Raising a lower bound for paired electrons, a few operators at a time: two C–C π bonds and one Li–C σ bond of lithium acetylide with its C2–C3–H angle at 180°

Lithium acetylide (C₂HLi, SMILES [Li]C#C, with its heavy atoms numbered from the left), with its C2–C3–H angle set to 180°. It lies in the xy plane. Bond lengths in Å: Li–C2 1.84; C2–C3 1.21. We keep 6 electrons in 6 localized RHF/cc-pVDZ orbitals, and freeze the other 10. Filled in the mean field: 1 = σ(Li–C2), 2 = π(C2–C3), 3 = πz(C2–C3). Empty: 4 = σ*(Li–C2), 5 = π*(C2–C3), 6 = πz*(C2–C3).

We keep only the states in which every orbital is empty or holds a pair (seniority zero), so that each orbital is a pseudospin. Let b_p remove the pair from orbital p, and n_p = b_p†b_p. Operators on different orbitals commute, b_p b_p = 0 and b_p b_p† = 1 − n_p. Then H = Σ ε_p n_p + Σ_(p<q) [V_pq n_p n_q + K_pq (b_p†b_q + b_q†b_p)], where ε is the energy of a pair, V the repulsion of two pairs and K the exchange integral. It is defined by these rounded values, in millihartree, and any others are zero.
ε1 = −4389, ε2 = −4186, ε3 = −4186, ε4 = −2406, ε5 = −3661, ε6 = −3661
V12 = 1446, V13 = 1446, V14 = 1213, V15 = 1631, V16 = 1631, V23 = 1636, V24 = 983, V25 = 1629, V26 = 1725, V34 = 983, V35 = 1725, V36 = 1629, V45 = 1062, V46 = 1062, V56 = 1879
K12 = 25, K13 = 25, K14 = 62, K15 = 47, K16 = 47, K23 = 19, K24 = 8, K25 = 129, K26 = 13, K34 = 8, K35 = 13, K36 = 129, K45 = 10, K46 = 10, K56 = 21

E₀ is the lowest energy of this H for 3 pairs. Leaving out states can only raise the energy, so a lower bound for this H is not one for the whole active space. ⟨H⟩ is linear in the moments, the expectation values of normal-ordered products. As H is real, we can take the state to be real, so that a product and its adjoint have the same moment. Minimizing ⟨H⟩ over all values of the moments that meet a chosen set of necessary conditions is a semidefinite program, and gives a lower bound (the moment or sum-of-squares hierarchy, or bootstrap).

The conditions that we impose are:
- Products of occupations have the moments of some probability distribution over determinants with 3 pairs. Any other moment has the box bounds ±0.5.
- The square O†O has ⟨O†O⟩ ≥ 0 for every real combination O of the operators in a chosen basis, so that their moment matrix ⟨A†B⟩ is positive semidefinite. The basis can hold products of b, b† and n on up to two orbitals. The matrix has a block for each change in the number of pairs: b (with nb), b† (with nb†), b†b (with 1, n and nn), bb and b†b†. A moment enters the program when it first appears in H or in a condition, so a larger basis can bring new unknowns. So we test a candidate on the known part of its matrix, leaving out the operators whose products with it are new moments.

This H is small enough to diagonalize, so we do that first. To make a trial state, we take the main kets of the exact lowest state, and optimize and round their amplitudes. This trial state, which we don't normalize, gives an upper bound. Its kets list the orbitals that hold a pair.
ψ = 50|1 2 3⟩ − 8|1 3 5⟩ − 8|1 2 6⟩ − 3|2 3 4⟩ − 2|2 3 5⟩ − 2|2 3 6⟩ + |1 5 6⟩
Its energy is U ≈ −8279.467, and its correlation energy, counted from its first ket, is 46. The orbitals hold 1.99, 1.95, 1.95, 0.01, 0.05 and 0.05 electrons. By the gap we mean U minus the lower bound, and by a gain or loss a rise or fall of the lower bound. We also use E₀ to judge our progress and decide when to stop.

We start with an empty basis. The bound is then −8799.

At each step we look for single operators or small groups that would rule out the current minimizer, and shortlist them, mainly by cheap estimates that use ψ. We try each candidate by solving again, and keep the one that raises the bound most per operator. Those that we show or work through are picked afterwards: the winner, and a sample that favours large gains and violations. Choices are made before rounding, and ties or very near ties are broken arbitrarily. Gains, losses and computed bounds follow from the rounded gaps, so a very small gain or loss shows as zero. Moments, matrix entries, weights and other diagnostics are each rounded from unrounded values, so they can disagree in the last digits, or show as zero when small. Numbers are computed in floating point unless they are called proved. Proved bounds are rounded outwards, and the windows between them come from the printed numbers, as do percentages. By the minimizer we mean the optimal moments, taken near their analytic centre if they aren't unique.

In tables, O combines the new operators, and perhaps some already in the basis, so that its square has a negative average at the minimizer.

Steps 1 to 8, showing only what we keep:
step | gap | add | O | ⟨O†O⟩ | in ψ | gain
1 | 520 | b1†, b2†, b5† | b1† + b2† + 0.6 b5† | −1.8 | 0.16 | 176
2 | 344 | b3†, b6† | b1† + b3† + 0.6 b6† | −1.8 | 0.16 | 228
3 | 116.4 | b4† | b2† + b3† + 0.7 b4† | −0.88 | 0.54 | 82.7
4 | 33.7 | n5b6† | n5b6† + 0.4 b5† | −0.22 | 0.18 | 9.5
5 | 24.16 | n6b3† | n6b3† + 0.2 b6† | −0.034 | 0.0018 | 5.29
6 | 18.87 | n4b6† | n4b6† + 0.4 b4† | −0.24 | 0.16 | 5.42
7 | 13.45 | n4b5† | n4b5† + 0.4 b4† | −0.24 | 0.16 | 5.14
8 | 8.31 | n6b5† | n5b6† + n6b5† | −0.23 | 0.054 | 2.13

The dual solution is a certificate: it writes ⟨H⟩ as the bound plus nonnegative terms, such as weighted squares. A term's slack is its value in ψ, so the slacks add up to the gap and show where the bound, or ψ, falls short. In a tight certificate, an operator's square can therefore have a large weight only if the operator nearly annihilates ψ. A certificate's split into squares isn't unique, so squares that we quote in different places can come from different splits. If a square averages to −v at the minimizer, forcing it up to zero should raise the bound by about kv²/2, where k is its stiffness. A new operator often gains more than that, since it allows other squares too. One extra solve gives the stiffness of every square: 1/k = gᵀ(∇²Φ)⁻¹g, where g is the gradient of that average with respect to the independent moments, and Φ = −μ Σ log det is the interior-point solver's barrier, summed over the blocks and scalar inequalities, at the central path's point with μ = gap/200.

Step 9. The gap is 6.18. We try 21 candidates, and show 8.
Terms with most slack, taking at most one from each block: the square of b3† + 0.95 n5b6† + 0.64 b1† − 0.61 n6b3† + … with weight 103 has 2.9.
(a) The minimizer has ⟨n6b4†b5⟩ = −0.09 (0.00 in ψ; coefficient 0 in ⟨H⟩), ⟨n4n6⟩ = 0.01 and ⟨n5n6⟩ = 0. For O = n6b4 + n6b5,
⟨O†O⟩ = ⟨n4n6⟩ + ⟨n5n6⟩ + 2⟨n6b4†b5⟩ = 0.010 + 0.000 − 0.180 = −0.170, against less than 0.001 in ψ.
Adding n6b4 and n6b5 would give the enlarged matrix the lowest eigenvalue −0.084, whose eigenvector's square has stiffness 32, which suggests a gain of 0.11. They gain 0.10. The new minimizer satisfies this square mainly by moving ⟨n6b4†b5⟩ from −0.087 to 0.000.
(b) The minimizer has ⟨b4†b5⟩ = −0.09 (0.00 in ψ; coefficient 20 in ⟨H⟩, counting every term with this moment), ⟨n4⟩ = 0.01, ⟨n5⟩ = 0.00 and ⟨n4n5⟩ = 0.00. For O = n4b5† + n5b4†,
⟨O†O⟩ = [⟨n4⟩ − ⟨n4n5⟩] + [⟨n5⟩ − ⟨n4n5⟩] + 2⟨b4†b5⟩ = 0.010 + 0.000 − 0.180 = −0.170, against 0.034 in ψ.
Adding n5b4† would bring in 4 new moments, and give eigenvalue −0.12 and stiffness 85, so we expect 0.61. It gains 0.76.
(c) The minimizer has ⟨n5⟩ = 0.002 (0.026 in ψ), ⟨b2†b5⟩ = −0.175 (−0.154 in ψ; coefficient 258 in ⟨H⟩) and ⟨n2n5⟩ = 0.000. For O = n5b2† + 0.2 b5†,
⟨O†O⟩ = [⟨n5⟩ − ⟨n2n5⟩] + 0.04[1 − ⟨n5⟩] + 0.4⟨b2†b5⟩ = 0.002 + 0.040 − 0.070 = −0.028, against 0.0018 in ψ.
Adding n5b2† would bring in 5 new moments, and give eigenvalue −0.045 and stiffness 3700, so we expect 3.7. It gains 1.93.
Gains from other candidates: the constant and b2†b5 → 1.87; b6†b2 and b6†b5 → 1.86; n6b2† → 1.70; n6b4† → 0.25; b2†b6† and b5†b6† → 1.70.
We keep n5b2†. To see why n5b2† and b5† go together, note that n5b2†|1 3 5⟩ = b5†|1 2 3⟩. These kets have amplitudes −8 and 50 in ψ, so they cancel in n5b2† + 0.16 b5†. Its square averages to 0.00016 in ψ, against 0.025 for n5b2† alone. The new certificate has n5b2† in the square of n5b2† − 0.46 b2† + 0.08 b5† − 0.04 n4b5† + …, with weight 1332, and its cross terms with n5b2† supply 226 of the coefficient 258 of ⟨b2†b5⟩ in ⟨H⟩.

Step 10. The gap is 4.25. We try 19 candidates, and show 8.
Terms with most slack: the square of b1† + 0.52 b2† + 0.52 b3† + 0.33 n4b5† + … with weight 210 has 1.6; 296⟨n2n3n5⟩ has 0.45.
(a) The minimizer has ⟨b4†b6⟩ = −0.067 (0.00 in ψ; coefficient 20 in ⟨H⟩), ⟨n4⟩ = 0.01, ⟨n6⟩ = 0.02 and ⟨n4n6⟩ = 0.004. For O = n4b6† + 0.9 n6b4†,
⟨O†O⟩ = [⟨n4⟩ − ⟨n4n6⟩] + 0.81[⟨n6⟩ − ⟨n4n6⟩] + 1.8⟨b4†b6⟩ = 0.006 + 0.013 − 0.121 = −0.102, against 0.029 in ψ.
Adding n6b4† would bring in the new moments ⟨n6b1†b4⟩, ⟨n6b2†b4⟩ and ⟨n5n6b2†b4⟩, and give eigenvalue −0.11 and stiffness 130, so we expect 0.79. It gains 0.69.
(b) The minimizer has ⟨n4⟩ = 0.008 (0.003 in ψ). For A = b1†, B = n4b1†, C = b5† and D = b6†,
⟨A†A⟩ = 1 − ⟨n1⟩ = 0.0081
⟨A†B⟩ = ⟨n4⟩ − ⟨n1n4⟩ = 0.0081, ⟨B†B⟩ = ⟨n4⟩ − ⟨n1n4⟩ = 0.0081
⟨A†C⟩ = ⟨b1†b5⟩ = −0.041, ⟨B†C⟩ = ⟨n4b1†b5⟩ = 0.004, ⟨C†C⟩ = 1 − ⟨n5⟩ = 0.98
⟨A†D⟩ = ⟨b1†b6⟩ = −0.041, ⟨B†D⟩ = ⟨n4b1†b6⟩ = 0.004, ⟨C†D⟩ = ⟨b5†b6⟩ = −0.02, ⟨D†D⟩ = 1 − ⟨n6⟩ = 0.98
So O = A − 0.8B + 0.05C + 0.05D has ⟨O†O⟩ = −0.0037, against 0.00048 in ψ.
Adding n4b1† would bring in 6 new moments, and give eigenvalue −0.0026 and stiffness 270000, so we expect 0.91. It gains 0.98.
Gains from other candidates: n4, b4†b5 and b4†b6 → 1.11; n5b4 and n5b6 → 0.10; n6b1† → 0.03; n6b2† → 0.02; n5b4† → 0.69; b4b5, b4b6 and b5b6 → 0.52.
We keep n4b1†.

Step 11. The gap is 3.27. We try 20 candidates, and show 9.
(a) The minimizer has ⟨b4†b5⟩ = −0.06 (0.00 in ψ; coefficient 20 in ⟨H⟩). For A = n4b5† and B = n5b4†,
⟨A†A⟩ = ⟨n4⟩ − ⟨n4n5⟩ = 0.00
⟨A†B⟩ = ⟨b4†b5⟩ = −0.057, ⟨B†B⟩ = ⟨n5⟩ − ⟨n4n5⟩ = 0.02
So O = A + 0.8B has ⟨O†O⟩ = −0.078, against 0.024 in ψ.
Adding n5b4† would bring in the new moments ⟨n5b1†b4⟩, ⟨n5b3†b4⟩ and ⟨n5n6b3†b4⟩, and give eigenvalue −0.072 and stiffness 160, so we expect 0.41. It gains 0.49.
(b) The minimizer has ⟨b4†b5⟩ = −0.06 (0.00 in ψ; coefficient 20 in ⟨H⟩), ⟨b4†b6⟩ = −0.06 (0.00 in ψ; coefficient 20 in ⟨H⟩), ⟨n4⟩ = 0.00, ⟨n5⟩ = 0.03, ⟨n6⟩ = 0.03 and ⟨b5†b6⟩ = −0.02. For O = b4 + 0.7 b5 + 0.7 b6,
⟨O†O⟩ = ⟨n4⟩ + 0.49⟨n5⟩ + 0.49⟨n6⟩ + 1.4⟨b4†b5⟩ + 1.4⟨b4†b6⟩ + 0.98⟨b5†b6⟩ = 0.000 + 0.015 + 0.015 − 0.084 − 0.084 − 0.020 = −0.158, against 0.037 in ψ.
Adding b4, b5 and b6 would give eigenvalue −0.077 and stiffness 550, so we expect 1.6. They gain 0.84.
(c) The minimizer has ⟨n4b1†b6⟩ = 0.004 (0.000 in ψ; coefficient 0 in ⟨H⟩). For A = n6b1†, B = n4b6† and C = n6b3†,
⟨A†A⟩ = ⟨n6⟩ − ⟨n1n6⟩ = 0.0021
⟨A†B⟩ = ⟨n4b1†b6⟩ = 0.0036, ⟨B†B⟩ = ⟨n4⟩ − ⟨n4n6⟩ = 0.0033
⟨A†C⟩ = ⟨n6b1†b3⟩ = 0.0052, ⟨B†C⟩ = ⟨n4b3†b6⟩ = 0.000, ⟨C†C⟩ = ⟨n6⟩ − ⟨n3n6⟩ = 0.024
So O = A − 0.7B − 0.2C has ⟨O†O⟩ = −0.0024, against 0.0017 in ψ.
Adding n6b1† would bring in the new moments ⟨n6b1†b2⟩, ⟨n5n6b1†b2⟩ and ⟨n6b1†b4⟩, and give eigenvalue −0.0030 and stiffness 19000, so we expect 0.09. It gains 0.13.
Gains from other candidates: b4†b2, n4 and b4†b5 → 0.39; n4, b4†b5 and b4†b6 → 0.87; b6†b4 and n6 → 0.28; n5b1† → 0.13; n6b4† → 0.49; b1b4, b4b5 and b4b6 → 0.61.
We keep n5b4†.

Step 12. The gap is 2.778. We try 22 candidates.
The off-diagonal moments that lower the minimizer's energy most, relative to ψ, are ⟨b4†b6⟩ = −0.06 (0.00 in ψ; coefficient 20 in ⟨H⟩), ⟨b5†b6⟩ = −0.024 (0.002 in ψ; coefficient 42 in ⟨H⟩), ⟨b1†b4⟩ = −0.063 (−0.057 in ψ; coefficient 124 in ⟨H⟩) and ⟨b3†b5⟩ = −0.009 (0.000 in ψ; coefficient 26 in ⟨H⟩).
As a check, we then solve for each operator not yet in block b†, with these gains: n1b2† → 0.006; n2b1† → 0.014; n1b3† → 0.000; n3b1† → 0.000; n1b4† → 0.005; n1b5† → 0.004; n5b1† → 0.039; n1b6† → 0.092; n6b1† → 0.137; n2b3† → 0.000; n3b2† → 0.000; n2b4† → 0.001; n4b2† → 0.029; n2b5† → 0.003; n2b6† → 0.149; n6b2† → 0.003; n3b4† → 0.000; n4b3† → 0.001; n3b5† → 0.142; n5b3† → 0.001; n3b6† → 0.000; n6b4† → 0.401.
The best of these is also the best of our candidates. We keep n6b4†. The new certificate has n6b4† in the square of n6b3† − 0.51 b3† + 0.46 n4b6† + 0.08 b6† + 0.06 n6b4† + …, with weight 228, and its cross terms with n6b4† supply 14 of the coefficient 20 of ⟨b4†b6⟩ in ⟨H⟩.

Step 13. The gap is 2.377. We try 25 candidates, and show 7.
The minimizer has ⟨b5†b6⟩ = −0.020 (0.002 in ψ; coefficient 42 in ⟨H⟩), ⟨n2⟩ = 0.98, ⟨n5⟩ = 0.026, ⟨n6⟩ = 0.026, ⟨b2†b5⟩ = −0.154 and ⟨b2†b6⟩ = −0.009. For O = b5 + 0.6 b6 + 0.2 b2,
⟨O†O⟩ = ⟨n5⟩ + 0.36⟨n6⟩ + 0.04⟨n2⟩ + 1.2⟨b5†b6⟩ + 0.4⟨b2†b5⟩ + 0.24⟨b2†b6⟩ = 0.0260 + 0.0094 + 0.0392 − 0.0240 − 0.0616 − 0.0022 = −0.0132, against 0.015 in ψ.
Adding b2, b5 and b6 would give eigenvalue −0.010 and stiffness 7300, so we expect 0.37. They gain 0.366.
Other candidates:
add | lowest eigenvector of the enlarged matrix | eigenvalue −v | eigenvector's square in ψ | k | kv²/2 | gain
b5†b3, n5, b5†b6 | 0.9 b5†b6 + 0.5 n5 + 0.1 b5†b3 | −0.015 | 0.0079 | 17000 | 1.9 | 0.476
b6†b2, b6†b5, n6 | 0.9 b6†b5 + 0.5 n6 + 0.1 b6†b2 | −0.015 | 0.0079 | 17000 | 1.9 | 0.476
n3b1† | 0.7 n3b1† − 0.6 b3† + 0.4 n6b3† + 0.1 b1† + … | −0.00062 | 0.0028 | 39000 | 0.007 | 0.037
n2b5† | n5b2† + 0.1 n2b5† − 0.06 n4b5† + … | −0.0000048 | 0.000084 | 30000000 | <0.001 | 0.002
n2b6† | 0.6 n5b6† − 0.6 b6† + 0.6 n2b6† − 0.06 n5b2† + … | −0.000037 | 0.00062 | 350000 | <0.001 | 0.198
n4b3† | 0.6 n4b3† − 0.6 n6b3† − 0.6 b3† − 0.2 b6† + … | −0.0037 | 0.00026 | 19000 | 0.13 | 0.038
We keep n2b6†. The new certificate has n2b6† in the square of n5b2† − 0.36 b2† − 0.22 n2b6† − 0.22 n5b6† + …, with weight 474.

Step 14. The gap is 2.179. We try 25 candidates, and show 9.
(a) The minimizer has ⟨n5n6⟩ = 0.0026 (0.0004 in ψ), ⟨n2n6⟩ = 0.0215 (0.026 in ψ), ⟨n2n5⟩ = 0.0028 (0.0015 in ψ), ⟨n2⟩ = 0.9757, ⟨n5⟩ = 0.0268, ⟨n6⟩ = 0.0243, ⟨b2†b5⟩ = −0.1524, ⟨n2n5n6⟩ = 0 and ⟨n6b2†b5⟩ = −0.0021. For O = b2† + n5b2† − n6b2† + 0.3 b5†,
⟨O†O⟩ = [1 − ⟨n2⟩] + [⟨n5⟩ − ⟨n2n5⟩] + [⟨n6⟩ − ⟨n2n6⟩] + 0.09[1 − ⟨n5⟩] + 2[⟨n5⟩ − ⟨n2n5⟩] − 2[⟨n6⟩ − ⟨n2n6⟩] + 1.2⟨b2†b5⟩ − 2[⟨n5n6⟩ − ⟨n2n5n6⟩] − 0.6⟨n6b2†b5⟩ = 0.1387 (diagonal) − 0.1444 (cross terms) = −0.0057, against 0.0016 in ψ.
Adding n6b2† would bring in the new moments ⟨n6b1†b2⟩, ⟨n4n6b1†b2⟩ and ⟨n4n6b2†b5⟩, and give eigenvalue −0.0022 and stiffness 11000, so we expect 0.027. It gains 0.022.
(b) The minimizer has ⟨b5†b6⟩ = −0.0191 (0.002 in ψ; coefficient 42 in ⟨H⟩) and ⟨n2b5†b6⟩ = −0.0062. For O = b5† − n2b5† + 0.5 n5b6†,
⟨O†O⟩ = [1 − ⟨n5⟩] + [⟨n2⟩ − ⟨n2n5⟩] + 0.25[⟨n5⟩ − ⟨n5n6⟩] − 2[⟨n2⟩ − ⟨n2n5⟩] + ⟨b5†b6⟩ − ⟨n2b5†b6⟩ = 0.9732 + 0.9729 + 0.0061 − 1.9458 − 0.0191 + 0.0062 = −0.0065, against 0.0064 in ψ.
Adding n2b5† would bring in 6 new moments, and give eigenvalue −0.0053 and stiffness 4300, so we expect 0.060. It gains 0.158.
Gains from other candidates: b4†b3, b4†b5 and b4†b6 → 0.272; b6†b1 and b6†b4 → 0.055; n5b1† → 0.083; n6b1† → 0.072; n4b2† → 0.070; n4b3† → 0.044; b2†b5†, b2†b6† and b5†b6† → 0.310.
We keep n2b5†. Note that n2b5†|1 2 3⟩ = b5†|1 2 3⟩. So this ket of ψ is annihilated by n2b5† − b5†. Its square averages to 0 in ψ, against 1.0 for n2b5† alone. The new certificate has n2b5† in the square of b2† − 0.56 n5b2† + 0.56 n2b5† − 0.49 b5† + …, with weight 301, and its cross terms with n2b5† supply 147 of the coefficient 258 of ⟨b2†b5⟩ in ⟨H⟩.

Step 15. The gap is 2.021. We try 23 candidates, and show 6.
Off the diagonal, the energy is lowered most by ⟨b1†b4⟩ = −0.066 (−0.057 in ψ; coefficient 124 in ⟨H⟩), ⟨b5†b6⟩ = −0.010 (0.002 in ψ; coefficient 42 in ⟨H⟩), ⟨b2†b6⟩ = −0.013 (0.000 in ψ; coefficient 26 in ⟨H⟩) and ⟨b3†b5⟩ = −0.011 (0.000 in ψ; coefficient 26 in ⟨H⟩).
add | eigenvector | −v | in ψ | k | kv²/2 | gain
b5†b3, b5†b6, n2n5 | 0.8 b5†b6 + 0.6 n2n5 + 0.1 b5†b3 | −0.0095 | 0.0030 | 13000 | 0.59 | 0.245
n2b3, n2b5, n2b6 | 0.8 n2b6 + 0.6 n2b5 + 0.1 n2b3 | −0.010 | 0.0030 | 11000 | 0.55 | 0.216
n5b1† | 0.7 b1† − 0.6 n5b1† + 0.5 n4b1† + 0.08 b4† + … | −0.0042 | 0.00027 | 23000 | 0.20 | 0.132
n2b4† | 0.8 n4b5† + 0.4 n5b4† + 0.4 n2b4† − 0.3 b4† + … | −0.0012 | 0.0038 | 22000 | 0.016 | 0.015
b2b3, b2b5, b2b6 | 0.8 b2b6 + 0.6 b2b5 + 0.1 b2b3 | −0.010 | 0.0030 | 11000 | 0.55 | 0.216
b1†b5†, b4†b5†, b5†b6† | b1†b5† + 0.07 b4†b5† + 0.04 b5†b6† | −0.0050 | 0.00018 | 20000 | 0.25 | 0.129
We keep n5b1†. The new certificate has n5b1† in the square of n5b1† − 0.53 b1† + 0.12 n5b2† − 0.08 b2† + …, with weight 841.

Step 16. The gap is 1.889. We try 20 candidates, and show 10.
Terms with most slack: the square of n4b1† − 0.68 n5b2† + 0.6 b2† − 0.57 b1† + … with weight 784 has 0.69.
(a) The minimizer has ⟨n4n6⟩ = 0.004 (0.000 in ψ). For A = n6b3†, B = n4b3† and C = b6†,
⟨A†A⟩ = ⟨n6⟩ − ⟨n3n6⟩ = 0.0239
⟨A†B⟩ = ⟨n4n6⟩ − ⟨n3n4n6⟩ = 0.0040, ⟨B†B⟩ = ⟨n4⟩ − ⟨n3n4⟩ = 0.004
⟨A†C⟩ = ⟨b3†b6⟩ = −0.153, ⟨B†C⟩ = ⟨n4b3†b6⟩ = 0, ⟨C†C⟩ = 1 − ⟨n6⟩ = 0.97
So O = A − 0.6B + 0.16C has ⟨O†O⟩ = −0.0036, against 0.00016 in ψ.
Adding n4b3† would bring in 6 new moments, and give eigenvalue −0.0039 and stiffness 75000, so we expect 0.57. It gains 0.240.
(b) The minimizer has ⟨n4n6⟩ = 0.0040 (0.000 in ψ), ⟨n1n6⟩ = 0.0202 (0.025 in ψ), ⟨b1†b4⟩ = −0.064 (−0.057 in ψ; coefficient 124 in ⟨H⟩), ⟨n1⟩ = 0.993, ⟨n4⟩ = 0.0042, ⟨n6⟩ = 0.0254, ⟨n1n4⟩ = 0, ⟨n1n4n6⟩ = 0 and ⟨n6b1†b4⟩ = −0.001. For O = n4b1† − 0.9 n6b1† + 0.8 b1† + 0.1 b4†,
⟨O†O⟩ = [⟨n4⟩ − ⟨n1n4⟩] + 0.81[⟨n6⟩ − ⟨n1n6⟩] + 0.64[1 − ⟨n1⟩] + 0.01[1 − ⟨n4⟩] − 1.8[⟨n4n6⟩ − ⟨n1n4n6⟩] + 1.6[⟨n4⟩ − ⟨n1n4⟩] + 0.36⟨b1†b4⟩ − 1.44[⟨n6⟩ − ⟨n1n6⟩] − 0.18⟨n6b1†b4⟩ = 0.0229 (diagonal) − 0.0308 (cross terms) = −0.0079, against 0.0016 in ψ.
Adding n6b1† would bring in the new moments ⟨n6b1†b2⟩, ⟨n5n6b1†b2⟩ and ⟨n2n6b1†b5⟩, and give eigenvalue −0.0039 and stiffness 79000, so we expect 0.60. It gains 0.267.
Gains from other candidates: b5†b1, b5†b4 and n2n5 → 0.112; b6†b1 and b6†b4 → 0.266; b1, b4 and n2b5 → 0.112; n3b1† → 0.052; n2b3† → 0.037; n4b2† → 0.010; n6b2† → 0.030; b3†b4† and b4†b6† → 0.215.
We keep n6b1†. Note that n6b1†|2 3 6⟩ = b6†|1 2 3⟩. These kets have amplitudes −2 and 50 in ψ, so they cancel in n6b1† + 0.04 b6†. Its square averages to 0.000047 in ψ, against 0.0015 for n6b1† alone. The new certificate has n6b1† in the square of n6b1† − 0.51 b1† + 0.07 n6b4† + 0.06 b6† + …, with weight 2378.

Step 17. The gap is 1.622. We try 18 candidates, and show 9.
(a) The minimizer has ⟨n2b4†b5⟩ = −0.009 (0.002 in ψ; coefficient 0 in ⟨H⟩), ⟨n1⟩ = 0.99, ⟨n4⟩ = 0.004, ⟨n2n5⟩ = 0.002, ⟨b1†b4⟩ = −0.06 and ⟨n2b1†b5⟩ = −0.04. For O = b4 + n2b5 + 0.1 b1,
⟨O†O⟩ = ⟨n4⟩ + ⟨n2n5⟩ + 0.01⟨n1⟩ + 2⟨n2b4†b5⟩ + 0.2⟨b1†b4⟩ + 0.2⟨n2b1†b5⟩ = 0.004 + 0.002 + 0.010 − 0.018 − 0.012 − 0.008 = −0.022, against 0.0005 in ψ.
Adding b1, b4 and n2b5 would give eigenvalue −0.011 and stiffness 9100, so we expect 0.55. They gain 0.126.
(b) The minimizer has ⟨n2b4†b5⟩ = −0.0093 (0.002 in ψ; coefficient 0 in ⟨H⟩), ⟨b4†b5⟩ = −0.009 (0.002 in ψ; coefficient 20 in ⟨H⟩), ⟨n2⟩ = 0.9759, ⟨n4⟩ = 0.0035, ⟨n5⟩ = 0.0254, ⟨n2n4⟩ = 0.0034, ⟨n2n5⟩ = 0.0016, ⟨n4n5⟩ = 0.0001 and ⟨n2n4n5⟩ = 0. For O = n4b5† + 0.8 n5b4† − 0.6 b4† + 0.6 n2b4†,
⟨O†O⟩ = [⟨n4⟩ − ⟨n4n5⟩] + 0.64[⟨n5⟩ − ⟨n4n5⟩] + 0.36[1 − ⟨n4⟩] + 0.36[⟨n2⟩ − ⟨n2n4⟩] + 0.4⟨b4†b5⟩ + 1.2⟨n2b4†b5⟩ − 0.96[⟨n5⟩ − ⟨n4n5⟩] + 0.96[⟨n2n5⟩ − ⟨n2n4n5⟩] − 0.72[⟨n2⟩ − ⟨n2n4⟩] = 0.7284 (diagonal) − 0.7377 (cross terms) = −0.0093, against 0.0090 in ψ.
Adding n2b4† would bring in 5 new moments, and give eigenvalue −0.0040 and stiffness 24000, so we expect 0.19. It gains 0.076.
Gains from other candidates: b5†b1, b5†b4 and n2n5 → 0.126; b3, b6 and n2b5 → 0.200; b4, b6 and n2b5 → 0.127; n2b3, n2b5 and n2b6 → 0.196; n2b3† → 0.037; n6b2† → 0.051; b2b3, b2b5 and b2b6 → 0.196.
We keep n2b4†. The new certificate has n2b4† in the square of b2† − 0.83 n5b2† − 0.39 b1† + 0.22 n2b4† + …, with weight 162.

Step 18. The gap is 1.546. We try 15 candidates, and show 8.
(a) The minimizer has ⟨n6⟩ = 0.0255 (0.0261 in ψ) and ⟨n6b2†b5⟩ = −0.0038 (−0.0030 in ψ; coefficient 0 in ⟨H⟩). For A = n6b2† and B = n6b5†,
⟨A†A⟩ = ⟨n6⟩ − ⟨n2n6⟩ = 0.00034
⟨A†B⟩ = ⟨n6b2†b5⟩ = −0.0038, ⟨B†B⟩ = ⟨n6⟩ − ⟨n5n6⟩ = 0.025
So O = A + 0.15B has ⟨O†O⟩ = −0.00024, against 0.000049 in ψ.
Adding n6b2† would bring in the new moments ⟨n4n6b1†b2⟩ and ⟨n4n6b2†b5⟩, and give eigenvalue −0.0010 and stiffness 78000, so we expect 0.039. It gains 0.043.
(b) The minimizer has ⟨n2b5†b6⟩ = −0.0063 (0.002 in ψ; coefficient 0 in ⟨H⟩), ⟨n2b3†b5⟩ = −0.012 (0.000 in ψ; coefficient 0 in ⟨H⟩), ⟨n2n3⟩ = 0.95, ⟨n2n5⟩ = 0.002, ⟨n2n6⟩ = 0.025 and ⟨n2b3†b6⟩ = −0.149. For O = b2b5 + b2b6 + 0.2 b2b3,
⟨O†O⟩ = ⟨n2n5⟩ + ⟨n2n6⟩ + 0.04⟨n2n3⟩ + 2⟨n2b5†b6⟩ + 0.4⟨n2b3†b5⟩ + 0.4⟨n2b3†b6⟩ = 0.0020 + 0.0250 + 0.0380 − 0.0126 − 0.0048 − 0.0596 = −0.0120, against 0.0078 in ψ.
Adding b2b3, b2b5 and b2b6 would give eigenvalue −0.0065 and stiffness 23000, so we expect 0.49. They gain 0.195.
(c) The minimizer has ⟨n3⟩ = 0.98, ⟨n6⟩ = 0.025 and ⟨b3†b6⟩ = −0.153. For O = b6 + n2b5 + 0.2 b3,
⟨O†O⟩ = ⟨n6⟩ + ⟨n2n5⟩ + 0.04⟨n3⟩ + 2⟨n2b5†b6⟩ + 0.4⟨b3†b6⟩ + 0.4⟨n2b3†b5⟩ = 0.0250 + 0.0020 + 0.0392 − 0.0126 − 0.0612 − 0.0048 = −0.0124, against 0.0080 in ψ.
Adding b3, b6 and n2b5 would give eigenvalue −0.0066 and stiffness 23000, so we expect 0.50. They gain 0.198.
Gains from other candidates: b4†b3, b4†b6 and n2n4 → 0.042; b6, n2b3 and n2b5 → 0.190; n2b3, n2b5 and n2b6 → 0.195; n1b6† → 0.054; n2b3† → 0.036.
We keep b3, b6 and n2b5. Note that b6|1 2 6⟩ = b3|1 2 3⟩. These kets have amplitudes −8 and 50 in ψ, so they cancel in b6 + 0.16 b3. Its square averages to 0.0017 in ψ, against 0.026 for b6 alone. The new certificate has b3 in the square of n2b5 + 0.92 b6 + 0.15 b3, with weight 18.

Step 19. The gap is 1.348. We try 31 candidates, and show 6.
Terms with most slack: the square of n6b1† − 0.32 b1† + 0.26 b3† + 0.26 n6b3† + … with weight 847 has 0.41; the square of n2b5 + 0.92 b6 + 0.15 b3 with weight 18 has 0.10.
Off the diagonal, the energy is lowered most by ⟨b2†b6⟩ = −0.015 (0.000 in ψ; coefficient 26 in ⟨H⟩), ⟨b1†b4⟩ = −0.0587 (−0.0567 in ψ; coefficient 124 in ⟨H⟩), ⟨b4†b6⟩ = −0.009 (0.002 in ψ; coefficient 20 in ⟨H⟩) and ⟨b3†b5⟩ = −0.008 (0.000 in ψ; coefficient 26 in ⟨H⟩).
add | eigenvector | −v | in ψ | k | kv²/2 | gain
b6†b3, b6†b4, n6 | 0.7 n6 + 0.7 b6†b4 + 0.1 b6†b3 | −0.0081 | 0.0047 | 11000 | 0.36 | 0.086
b1 | 0.7 n2b5 + 0.7 b6 + 0.1 b3 + 0.05 b1 | −0.0023 | 0.00034 | 110000 | 0.29 | 0.076
b1, b4 | 0.7 b4 + 0.6 b6 + 0.3 n2b5 + 0.1 b3 + … | −0.014 | 0.0005 | 10000 | 1.0 | 0.271
b4 | 0.7 b6 + 0.7 b4 + 0.3 n2b5 + 0.1 b3 | −0.0086 | 0.0058 | 12000 | 0.44 | 0.131
n2b4 | 0.7 b6 + 0.7 n2b4 + 0.3 n2b5 + 0.1 b3 | −0.0087 | 0.0058 | 2500 | 0.095 | 0.080
n2b3† | 0.6 n2b3† − 0.6 b3† − 0.6 n6b3† − 0.2 b6† + … | −0.00055 | 0.000063 | 350000 | 0.053 | 0.034
We keep b1 and b4. Note that b4|2 3 4⟩ = b1|1 2 3⟩. These kets have amplitudes −3 and 50 in ψ, so they cancel in b4 + 0.06 b1. Its square averages to 0.00018 in ψ, against 0.0034 for b4 alone. The new certificate has b1 in the square of b4 + 0.24 n2b5 + 0.11 b6 + 0.07 b1 + …, with weight 146, and its cross terms with b1 supply 21 of the coefficient 124 of ⟨b1†b4⟩ in ⟨H⟩.

With 25 operators added, the bound is −8280.544 and the gap is 1.077. We stop here, because little is left to gain in this way.

Gains from completing one block: b†b → 0.286; b → 0.286; b† → 0.121; bb → 0.090; b†b† → 0.209.
Putting every allowed operator into the basis would leave a gap of 0.791.

The sum-of-squares certificate for the conditions that we chose, rounded to rational numbers and verified in exact arithmetic, proves E₀ ≥ −8280.544. These are some of its main squares:
weight | operator | slack
1514 | n5b2† − 0.42 b2† + 0.22 b5† − 0.12 n2b5† + … | 0.23
1481 | n6b3† − 0.45 b3† + 0.09 b6† + 0.04 n6b1† + … | 0.11
1303 | b1† − 0.64 n4b1† − 0.11 n6b1† − 0.08 n5b1† + … | 0.14
723 | n4b1† − 0.13 n6b1† − 0.08 n5b1† + 0.06 b4† + … | 0.17
374 | b3† + 0.16 b6† + 0.05 b2† + 0.03 n6b1† + … | 0.11
305 | b2† − 0.22 n5b1† + 0.21 b5† − 0.06 n2b5† + … | 0.15

With the trial state, we have proved −8280.544 ≤ E₀ ≤ −8279.467, a window of 1.077, or 2.3% of ψ's correlation energy. Our earlier diagonalization gave E₀ ≈ −8280.258, so the lower bound is off by 0.286 and the upper by 0.791.